Which solvable potential comes closest to the Haken exciton potential in two dimensions?

In the continuum in two dimensions, H = −½∇² + V(r) in atomic units, with V(r) = −(1 + 0.25(e^(−2r) + e^(−4r)))/r. With n radial nodes, bound the levels (n = 0, |m| = 1), (n = 1, m = 0), (n = 0, |m| = 2) and (n = 2, m = 0) by pointwise comparison with solvable potentials. Errors, in brackets, are relative to the binding energy.

Bounds are rounded outwards (lower ones down, upper ones up). Errors and the gap come from the printed numbers.

Let U be V plus the centrifugal term. If U − W ≥ c everywhere, min–max puts each level above c plus W's level, and U − W ≤ c puts it below. Each c is proved in interval arithmetic, for rounded parameters. Only some of the forms tried are listed. On each side the last is the best, leaving aside any that barely improves on a simpler one. Errors are measured from the middle of the node count's interval.

For n = 0, |m| = 1, U = −(1 + 0.25(e^(−2r) + e^(−4r)))/r + 0.375/r², and a validated node count gives −0.23217 < E < −0.23216.
- The Kratzer form, W = ½[s(s − 1)/r² − b/r], has the level ½[−b²/(2n + 2s)²]. With s = 1.4 and b = 1.87: W = 0.28/r² − 0.935/r and U − W ≥ −0.01149, tightest at r ≈ 2.6. Adding ½[−(1.87/2.8)²] ≈ −0.22302 gives E ≥ −0.2346 (1.0%).
- The oscillator form, W = ½[s(s − 1)/r² + b²r²], has the level ½[b(4n + 2s + 1)]. With s = 1.5 and b = 0.125: W = 0.375/r² + 0.0078125r² and U − W ≤ −0.375, tightest at r ≈ 4.0. Adding ½[0.125·4] ≈ 0.2500 gives E ≤ −0.125 (46%).
- Coulomb, with s = 1.5 and b = 2.03: W = 0.375/r² − 1.015/r and U − W ≤ 0.00542, tightest at r ≈ 2.3. Adding ½[−(2.03/3)²] ≈ −0.22894 gives E ≤ −0.2235 (3.7%).
- From above, the search found no gain from moving s away from 1.5 in the Coulomb and oscillator forms.
The gap is 4.8%. This is how far the two best curves lie from U:
r | 0.7 | 1.4 | 2.6 | 4.3 | 6.6
probability inside r | 2% | 14% | 50% | 85% | 98%
Kratzer, below | 0.0027 | 0.0020 | 0.00001 | 0.0015 | 0.0038
Coulomb, above | 0.0938 | 0.0062 | 0.0002 | 0.0019 | 0.0031

For n = 1, m = 0, U = −(1 + 0.25(e^(−2r) + e^(−4r)))/r − 0.125/r², and a validated node count gives −0.2636 < E < −0.2635.
- The Eckart form, W = ½[s(s − 1)α²/sinh²(αr) − bα coth(αr)], has the level ½[−b²/(2n + 2s)² − α²(n + s)²] if b > 2α(n + s)². With α = 0.41, s = 0.5 and b = 3: W = −0.0210125/sinh²(0.41r) − 0.615 coth(0.41r) and U − W ≥ 0.3895, tightest at r ≈ 2.7. Adding ½[−(3/3)² − 0.615²] ≈ −0.6891 gives E ≥ −0.300 (14%).
- Coulomb, with s = 0.5 and b = 2.03: W = −0.125/r² − 1.015/r and U − W ≤ 0.0055, tightest at r ≈ 2.3. Adding ½[−(2.03/3)²] ≈ −0.2289 gives E ≤ −0.223 (15%).

For n = 0, |m| = 2, U = −(1 + 0.25(e^(−2r) + e^(−4r)))/r + 1.875/r², and a validated node count gives −0.0800827 < E < −0.0800826.
- Kratzer, with s = 2.46 and b = 1.95: W = 1.7958/r² − 0.975/r and U − W ≥ −0.001973, tightest at r ≈ 6.3. Adding ½[−(1.95/4.92)²] ≈ −0.078543 gives E ≥ −0.08052 (0.55%).
- Oscillator, with s = 2.5 and b = 0.0364: W = 1.875/r² + 0.00066248r² and U − W ≤ −0.16475, tightest at r ≈ 9.1. Adding ½[0.0364·6] ≈ 0.10920 gives E ≤ −0.0555 (31%).
- Coulomb, with s = 2.5 and b = 2: W = 1.875/r² − 1/r and U − W ≤ 0, tightest at r = ∞. Adding ½[−(2/5)²] ≈ −0.0800000 gives E ≤ −0.080000 (0.10%).

For n = 2, m = 0, U = −(1 + 0.25(e^(−2r) + e^(−4r)))/r − 0.125/r², and a validated node count gives −0.08843 < E < −0.08842.
- Eckart, with α = 0.15, s = 0.5 and b = 3: W = −0.0028125/sinh²(0.15r) − 0.225 coth(0.15r) and U − W ≥ 0.14394, tightest at r ≈ 7.5. Adding ½[−(3/5)² − 0.375²] ≈ −0.25031 gives E ≥ −0.1064 (20%).
- Coulomb, with s = 0.5 and b = 2: W = −0.125/r² − 1/r and U − W ≤ 0, tightest at r = ∞. Adding ½[−(2/5)²] ≈ −0.08000 gives E ≤ −0.0800 (9.5%).

By these comparisons, the step from (n = 1, m = 0) up to (n = 0, |m| = 1) is between −0.012 and 0.077, which leaves their order open.